Freezing one spin at a time: a lower bound for a C₁₄H₁₂ dication with two hexagons in the Hubbard model

The neutral parent is C₁₄H₁₂, with the SMILES [CH2]C=Cc1ccc2ccc([CH2])cc2c1. Its 14 carbons, numbered in that order, have one π orbital each, and the 15 bonds are 1–2–…–11, 12–13–14, 4–14, 7–13 and 10–12. The Hamiltonian is H = −t Σ hᵢⱼ + U Σ nᵢ↑nᵢ↓, where hᵢⱼ = Σσ (c†ᵢσ cⱼσ + h.c.) hops along a bond. Here t = 1 and U = 2, so energies are in units of t.

We bound E₀, the lowest energy of this finite lattice model with 12 π electrons, from below using only 14×14 matrices.

Bounds are rounded outwards (lower ones down, upper ones up), unless marked “about”. Gaps and percentages come from the printed numbers.

The Hückel levels are ±2.368, ±1.920, ±1.539, ±1.275, ±1.093, ±0.718 and 0 (twice), so 12 free electrons close a shell below a gap of 0.718. Minimizing the one-body part and the interaction separately gives about −17.83. From above, the best determinant found gives −12.561 and a matrix-product state of bond dimension 200 gives E₀ ≤ −13.427, a correlation energy of 0.866.

Every multiplet has a state with six electrons of each spin. Write H = H↑ + H↓, where H↑ has the up spins' one-body terms and half of the interaction. The down electrons don't move in H↑ (a Falicov–Kimball model), so its minimum is found by freezing them on six atoms, raising those by 1, and filling the lowest six levels. H↓ has the same minimum. There are 3,003 patterns, and all were bounded in interval arithmetic in 0.3 s. These are the lowest eight and the highest two. A bond is cut if just one of its ends holds a frozen electron.

frozen on | equivalent patterns | bonds cut | moving electrons there | energy ≥
{1, 3, 9, 11, 12, 14} | 1 | 10 | 1.32 | −7.2288
{1, 3, 5, 11, 12, 14} | 1 | 10 | 1.33 | −7.2232
{1, 3, 7, 11, 12, 14} | 1 | 11 | 1.36 | −7.2003
{1, 3, 5, 9, 11, 12} | 1 | 10 | 1.34 | −7.1983
{1, 3, 5, 9, 11, 14} | 1 | 10 | 1.34 | −7.1818
{1, 3, 7, 9, 11, 12} | 1 | 11 | 1.37 | −7.1793
{1, 3, 5, 7, 11, 12} | 1 | 11 | 1.38 | −7.1708
{1, 5, 9, 11, 12, 14} | 1 | 10 | 1.34 | −7.1619
{5, 6, 7, 8, 9, 10} | 1 | 4 | not unique | −6.2908
{4, 5, 6, 7, 8, 9} | 1 | 4 | not unique | −6.2905

With {1, 3, 9, 11, 12, 14} frozen, the filled levels are −2.178, −1.604, −1.247, −0.907, −0.894 and −0.399, and the next is 0.691. Before rounding, the filled levels add up to the table's first energy, so E₀ ≥ 2×(−7.2288) = −14.4576. That closes 77% of the distance from −17.83 to the upper bound and leaves 119% of the correlation energy.

Nothing yet makes the frozen and the moving electrons share one density, as the two spins do at Sᶻ = 0 in any multiplet. Adding Σ wᵢ(nᵢ↑ − nᵢ↓) to H↑ and subtracting it from H↓ leaves H unchanged, and keeps the halves mirror images. A moving electron now pays wᵢ and a frozen one −wᵢ. The table gives densities per spin and atom for the pattern above, each rounded on its own, and tuned values of w, with w₁ = 0.

atom | frozen | moving | trial state | w
1 | 1 | 0.19 | 0.39 | 0
2 | 0 | 0.67 | 0.46 | 0.13
3 | 1 | 0.23 | 0.36 | 0.03
4 | 0 | 0.61 | 0.46 | 0.14
5 | 0 | 0.47 | 0.44 | 0.08
6 | 0 | 0.57 | 0.47 | 0.11
7 | 0 | 0.47 | 0.44 | 0.1
8 | 0 | 0.65 | 0.47 | 0.1
9 | 1 | 0.27 | 0.45 | 0.1
10 | 0 | 0.64 | 0.45 | 0.14
11 | 1 | 0.14 | 0.34 | −0.07
12 | 1 | 0.24 | 0.38 | 0.03
13 | 0 | 0.61 | 0.47 | 0.15
14 | 1 | 0.26 | 0.40 | 0.04

lowest patterns now | bonds cut | filled levels' sum ≥ | Σw over the pattern | energy ≥
{1, 3, 4, 6, 11, 13} | 10 | −6.4745 | 0.36 | −6.8345
{2, 3, 4, 6, 11, 13} | 9 | −6.3436 | 0.49 | −6.8336
{2, 3, 5, 7, 9, 12} | 11 | −6.3636 | 0.47 | −6.8336
{2, 4, 7, 9, 12, 14} | 12 | −6.2925 | 0.54 | −6.8325
{1, 4, 6, 8, 11, 13} | 12 | −6.4012 | 0.43 | −6.8312
{2, 5, 7, 9, 12, 14} | 13 | −6.3502 | 0.48 | −6.8302

So E₀ ≥ 2×(−6.8345) = −13.6690, and the gap shrinks by 77%, to 28% of the correlation energy. For other U and electron numbers N the same steps give:

U | N | a lowest pattern at w = 0 | bonds cut | E₀ ≥ | with tuned w | E₀ ≤ (determinant)
−4 | 12 | {2, 4, 6, 8, 10, 13} | 15 | −33.808 | −33.206 | −30.933
0.5 | 12 | {1, 3, 9, 11, 12, 14} | 10 | −16.833 | −16.577 | −16.498
4 | 12 | {1, 3, 9, 11, 12, 14} | 10 | −12.348 | −11.331 | −8.569
8 | 12 | {1, 3, 9, 11, 12, 14} | 10 | −10.072 | −9.190 | −5.753
16 | 12 | {1, 2, 6, 8, 9, 11} | 6 | −8.407 | −7.891 | −4.543
2 | 10 | {1, 8, 9, 11, 12} | 6 | −14.464 | −13.743 | −12.675
2 | 14 | {1, 3, 4, 6, 8, 10, 13} | 14 | −12.712 | −12.712 | −11.365